A wire network of six cells at flux 3/10 per square

1 · 2 ·
3 4 5 6

Equal digits mark the unit squares of one cell, and thin wires follow the cells' outlines. With f = 3/10 flux quanta per square, bound the lowest eigenvalue λ of (−i d/ds − a)², where a is the vector potential along a wire and junctions are Kirchhoff. In a superconductor, λ sets the Little–Parks shift of Tc.

Bounds are rounded outwards (lower ones down, upper ones up). Percentages come from the printed bounds.

From the picture's lower left corner, the junctions are at A(0, 1), B(1, 1), C(2, 1), D(3, 1), E(1, 0), F(2, 0), G(3, 0). A ring of length P whose flux is δ from an integer costs at least (2πδ/P)². Share out each wire's kinetic energy among rings:

cells enclosed | wires | P | flux | level | share | share×level ≥
1 | AB AB′ | 4 | 3/10 | 9π²/400 | 1/2 | 0.111
2 | CD CD′ | 4 | 3/10 | 9π²/400 | 1/2 | 0.111
4 | BC BE CF EF | 4 | 3/10 | 9π²/400 | 1/4 | 0.055
6 | DG DG′ | 4 | 3/10 | 9π²/400 | 1/2 | 0.111
1, 3 | AB′ AE BE | 6 | 3/5 | 4π²/225 | 1/2 | 0.087
2, 5 | CD′ CF DG FG | 6 | 3/5 | 4π²/225 | 1/4 | 0.043
3, 4 | AB AE BC CF EF | 6 | 3/5 | 4π²/225 | 1/4 | 0.043
4, 5 | BC BE CD DG EF FG | 6 | 3/5 | 4π²/225 | 1/4 | 0.043
5, 6 | CD CF DG′ FG | 6 | 3/5 | 4π²/225 | 1/4 | 0.043
2, 3, 4, 5, 6 | AB AE BC CD′ DG′ EF FG | 12 | 3/2 | π²/144 | 1/4 | 0.017

No wire's shares may exceed 1 in all, and each wire collects share×level from every ring through it. The phase θ is for later.

wire | cells beside it | ℓ | θ = 2πf∫x dy | share used | cost per probability
AB | 1, 3 | 1 | 0 | 1 | 0.111 + 0.043 + 0.017 = 0.171
AB′ | 1 | 3 | −3π/5 | 1 | 0.111 + 0.087 = 0.198
AE | 3 | 2 | 0 | 1 | 0.087 + 0.043 + 0.017 = 0.147
BC | 4 | 1 | 0 | 1 | 0.055 + 0.043 + 0.043 + 0.017 = 0.158
BE | 3, 4 | 1 | −3π/5 | 1 | 0.055 + 0.087 + 0.043 = 0.185
CD | 2, 5 | 1 | 0 | 1 | 0.111 + 0.043 + 0.043 = 0.197
CD′ | 2 | 3 | −3π/5 | 1 | 0.111 + 0.043 + 0.017 = 0.171
CF | 4, 5 | 1 | −6π/5 | 1 | 0.055 + 0.043 + 0.043 + 0.043 = 0.184
DG | 5, 6 | 1 | −9π/5 | 1 | 0.111 + 0.043 + 0.043 = 0.197
DG′ | 6 | 3 | −12π/5 | 1 | 0.111 + 0.043 + 0.017 = 0.171
EF | 4 | 1 | 0 | 1 | 0.055 + 0.043 + 0.043 + 0.017 = 0.158
FG | 5 | 1 | 0 | 1 | 0.043 + 0.043 + 0.043 + 0.017 = 0.146

The cheapest wire bounds the whole, so λ ≥ 0.146, set by FG. From above, London's trial state has constant modulus. If its phase winds (0, 0, 0, 0, 1, 0) times around the cells, its loop currents 2πj obey Kirchhoff's equations, with lengths as resistances and winding − flux as the source:

4j₁ − j₃ = −3/10
4j₂ − j₅ = −3/10
−j₁ + 4j₃ − j₄ = −3/10
−j₃ + 4j₄ − j₅ = −3/10
−j₂ − j₄ + 4j₅ − j₆ = 1 − 3/10
−j₅ + 4j₆ = −3/10

Thus j ≈ (−0.1047, −0.0407, −0.1188, −0.0704, 0.1370, −0.0407), and Σj×(right side) ≈ 0.2085. Times 4π², over the total length 19, this gives λ ≤ 0.4333. The windings (0, 0, 0, 1, 0, 0) give the next-lowest value, 0.4724.

Solving on each wire gives an exact count. The levels below k² number Σ⌊kℓ/π⌋ plus the negative pivots of the Hermitian matrix with diagonal Σ cot kℓ and off-diagonals −Σexp(iθ)/sin kℓ.

Here every kℓ is below π, so only the pivots count.

k | pivots, A to G | count
0.596 | 1.65, 2.33, 2.84, 1.42, 1.62, 1.69, 0.0032 | 0
0.5961 | 1.65, 2.33, 2.84, 1.42, 1.62, 1.69, −0.00059 | 1

The count gives 0.35521 ≤ λ ≤ 0.35534. The rings reach 41% of that upper bound, and London's exceeds it by 22%.

The three methods at this and other fields:

flux f | rings' bound, best shares | λ | London's bound | windings
1/20 | 0.00924 | 0.0140 to 0.0141 | 0.0141 | (0, 0, 0, 0, 0, 0)
1/10 | 0.0369 | 0.0560 to 0.0561 | 0.0564 | (0, 0, 0, 0, 0, 0)
1/5 | 0.120 | 0.216 to 0.217 | 0.226 | (0, 0, 0, 0, 0, 0)
3/10 | 0.156 | 0.35521 to 0.35534 | 0.434 | (0, 0, 0, 0, 1, 0)
2/5 | 0.213 | 0.424 to 0.425 | 0.497 | (0, 0, 1, 0, 1, 0)
1/2 | 0.308 | 0.459 to 0.460 | 0.570 | (0, 0, 1, 0, 1, 0)